Weighted clusters for the spin-1/2 ring-exchange model on a modulated checkerboard lattice, J = (1, 0.8, 0.3), K = 0.1

Spins 1/2 sit on an infinite checkerboard lattice with a periodic pattern of couplings. Its 2D cell has four sites (A1 to A4), and A3(1,0) is A3 shifted by (1,0) cells. Each cell's twelve bonds form three symmetry classes:
class 1, J₁ = 1: A1–A3(1,0), A1–A4, A2–A3, A2–A4(−1,0) (making squares)
class 2, J₂ = 0.8: A1–A3, A1–A4(0,1), A2–A3(0,−1), A2–A4 (making squares)
class 3, J₃ = 0.3: A1–A2, A1–A2(1,1), A3–A4, A3–A4(−1,1) (making chains)
H = Σ J Sᵢ·Sⱼ + K Σ R counts each bond once, with K = 0.1 and ħ = 1. Each cell has a term R on the ring A1–A3–A2(0,1)–A4(0,1). It is the cyclic permutation of the four spins plus its inverse. Bound the ground-state energy per site, e.

Bounds are rounded outwards (lower ones down, upper ones up). Unless stated otherwise, gaps and percentages come from the printed numbers.

Let c₁, c₂, c₃ be the means of ⟨S·S⟩ over each class and r that of ⟨R⟩ over the rings. Then e = c₁ + 0.8 c₂ + 0.3 c₃ + 0.025 r. One bond has S·S = −3/4, 1/4 at total spin 0, 1, with levels −0.75, 0.25 in class 1; −0.6, 0.2 in class 2; −0.225, 0.075 in class 3. R lies between −2 and 2. Term by term, e ≥ −0.75 − 0.6 − 0.225 − (1/4) × 0.2 = −1.6250.

Any state bounds e from above. These repeat a unit along the given cell vectors, perhaps with commuting or disjoint gates on top, so that interval arithmetic can evaluate them on the infinite lattice.
optimized unit | repeated by | e ≤
four unentangled spins | (1,0) (0,1) | −0.375 + 10⁻⁶
one 16-site cluster | (2,0) (1,−2) | −0.5277
one 16-site cluster joined by three 4-site gates | (2,0) (1,−2) | −0.5437

For Anderson's cluster bound, spread one cell's total couplings, 4 for c₁, 3.2 for c₂, 1.2 for c₃ and 0.1 for r, over the matching terms in a cluster, to make an operator W. Averaged over its symmetry copies, ⟨W⟩ = 4e in the ground state, so e ≥ λ/4 for its lowest eigenvalue λ. The weights can be tuned, and other terms added with weights that cancel over equivalent places, since neither changes that average. These are six of 46 clusters tried with tuned weights, each the best trade-off of bound and simplicity in its size range, except IV, picked as a weaker contrast:
I, A1 with four of its six neighbours and two further sites: A1, A3, A4(0,1), A2(0,1), A4, A3(1,0), A2(1,0)
II, A1 with four of its six neighbours and three further sites: A1, A3, A4(0,1), A2(0,1), A4, A3(1,0), A3(0,1), A4(−1,1)
III, A1 with its six neighbours and four further sites: A1, A3, A4(0,1), A2(0,1), A4, A3(1,0), A2(1,0), A2, A2(1,1), A1(−1,0), A1(0,1)
IV, a class-2 square with its eight neighbours: A1, A3, A2(0,1), A4(0,1), A2, A4, A1(−1,0), A1(0,1), A3(1,0), A3(0,1), A2(1,1), A4(−1,1)
V, A1 with its six neighbours and six further sites: A1, A3, A4(0,1), A2(0,1), A4, A3(1,0), A2(1,0), A2, A2(1,1), A1(−1,0), A1(0,1), A1(1,0), A1(0,−1)
VI, a tetrahedron with its twelve neighbours: A1, A2, A3, A4, A1(−1,0), A2(1,0), A3(1,0), A4(−1,0), A1(0,−1), A2(0,1), A3(0,−1), A4(0,1), A1(−1,−1), A2(1,1), A3(1,−1), A4(−1,1)

The table has certified lower bounds on e, with the number of free weights in brackets. The gap is from a row's best bound to the best trial state's energy, relative to 0.5500, that state's depth below the infinite-temperature energy 0.00625.
cluster | sites | bonds by class | equal weights | tuned weights | added pair terms | added four-site terms | gap | seconds
I | 7 | 4+4+2 | −0.7291 | −0.6059 (2) | −0.6056 (4) | none free | 11% | <0.1
II | 8 | 4+4+4 | −0.5988 | none free | −0.5915 (1) | none free | 8.7% | 0.1
III | 11 | 8+6+6 | −0.6071 | −0.5864 (7) | −0.5800 (18) | not run | 6.6% | 0.3
IV | 12 | 8+8+8 | −0.6518 | −0.5894 (1) | none free | none free | 8.3% | 0.3
V | 13 | 8+8+8 | −0.5935 | −0.5779 (9) | −0.5716 (26) | not run | 5.1% | 2
VI | 16 | 12+12+10 | −0.6401 | −0.5788 (8) | −0.5760 (17) | not run | 5.9% | 18
On V, tuned weights close 31% of the gap from −0.5935 and added pair terms 13%. The 11 sites of III beat the 12 of IV by 0.0094.

Number the sites of V from 1 to 13. Each row's terms share its weight evenly.
for | terms | equal weight | mean in a ground state of that W | tuned weight
c₁ | 1–5, 1–6 | 1 | −0.367 | 1.959
c₁ | 2–8, 3–9 | 1 | −0.394 | 0.736
c₁ | 2–10, 3–11 | 1 | −0.471 | 0.706
c₁ | 5–7, 6–7 | 1 | −0.416 | 0.599
c₂ | 1–2, 1–3 | 0.8 | −0.213 | 1.565
c₂ | 2–4, 3–4 | 0.8 | −0.298 | 0.571
c₂ | 5–8, 6–9 | 0.8 | −0.285 | 0.515
c₂ | 5–13, 6–12 | 0.8 | −0.355 | 0.549
c₃ | 1–8, 1–9 | 0.3 | 0.203 | 0.374
c₃ | 2–5, 3–6 | 0.3 | 0.138 | 0.232
c₃ | 4–10, 4–11 | 0.3 | 0.222 | 0.267
c₃ | 7–12, 7–13 | 0.3 | 0.210 | 0.327
r | 1–2–4–3 | 0.1 | −0.380 | 0.1
Equal weights let c₂ be −0.355 on 5–13 but −0.213 on the equivalent 1–2. Tuning gives these two terms the weights 0.27 and 0.78, and both means become −0.259 in a mixture of the tuned W's lowest states. For total Sᶻ = 1/2, 3/2, 5/2, 7/2, 9/2, W's lowest levels are −2.3115, −2.3115, −2.3115, −1.7820, −1.1593, and no other sector goes below the least of them. With these rounded weights, interval Cholesky factorization proves W ≥ −2.3116, so e ≥ −0.5779.

That optimum still tells apart operators that the lattice makes equivalent. Added terms equalize the sets (a), (b) and (c) in turn, each the best of up to four tried, using eight of the 17 further free weights.
set | added terms | mean just before its turn | weight
(a) | S·S on 1–10, 1–11 | 0.151 | −0.107
(a) | S·S on 1–12, 1–13 | 0.149 | −0.263
(a) | S·S on 2–6, 3–5 | 0.162 | 0.012
(a) | S·S on 4–8, 4–9 | 0.206 | 0.155
(a) | S·S on 7–8, 7–9 | 0.192 | 0.203
(b) | S·S on 1–7 | 0.226 | −0.374
(b) | S·S on 5–6 | 0.231 | 0.026
(b) | S·S on 8–10, 9–11 | 0.243 | 0.348
(c) | S·S on 1–4 | 0.161 | −0.003
(c) | S·S on 2–3 | 0.155 | −0.11
(c) | S·S on 8–13, 9–12 | 0.213 | 0.113
The 13 earlier weights are now 1.988, 0.816, 0.792, 0.404, 1.686, 0.625, 0.493, 0.396, 0.308, 0.41, 0.208, 0.274, 0.1. With this rounding, W ≥ −2.2911, so e ≥ −0.5728, a gain of 0.0051. With unrounded weights, the three steps bring 52%, 27% and 21% of the gain. The table's −0.5716 comes from a separate certificate, with all 26 free weights tuned to seven decimals.

The best lower bound is the table's entry for V with added pair terms, whose certificate isn't printed. So −0.5716 ≤ e ≤ −0.5437, which is 0.1687 to 0.1966 below the unentangled state's −0.375. Diagonalizing 20 sites with periods (2,−1) (1,2) gives an uncertified −0.5647.
uncertified mean | optimum of cluster V | best trial state | difference × coefficient in e
c₁ | −0.4149 | −0.4062 | 0.0087
c₂ | −0.2513 | −0.2306 | 0.0166
c₃ | 0.1727 | 0.1636 | −0.0027
r | −0.2964 | −0.0867 | 0.0052
The last column adds up to 0.0278, which differs from cluster V's gap of 0.0279 owing to rounding.

Retuning cluster V, without added terms, at other values of K gives these bounds, beside its uncertified means:
K | e ≥ | c₁ | c₂ | c₃ | r
−0.5 | −0.7081 | −0.20 | −0.43 | 0.12 | 1.60
−0.3 | −0.6354 | −0.28 | −0.39 | 0.16 | 1.27
−0.1 | −0.5863 | −0.37 | −0.32 | 0.19 | 0.64
0.3 | −0.6135 | −0.38 | −0.24 | 0.12 | −1.03
0.5 | −0.6766 | −0.33 | −0.24 | 0.06 | −1.45
0.9 | −0.8417 | −0.24 | −0.24 | −0.01 | −1.78
Used as a trial state at another K, the original ground state has energy e + (0.25 r)(K − 0.1), which can't be below that row's bound. Since e ≤ −0.5437, K = 0.5 gives r ≥ (−0.6766 + 0.5437)/0.1 ≥ −1.329 and K = −0.1 gives r ≤ (−0.5863 + 0.5437)/(−0.05) ≤ 0.852.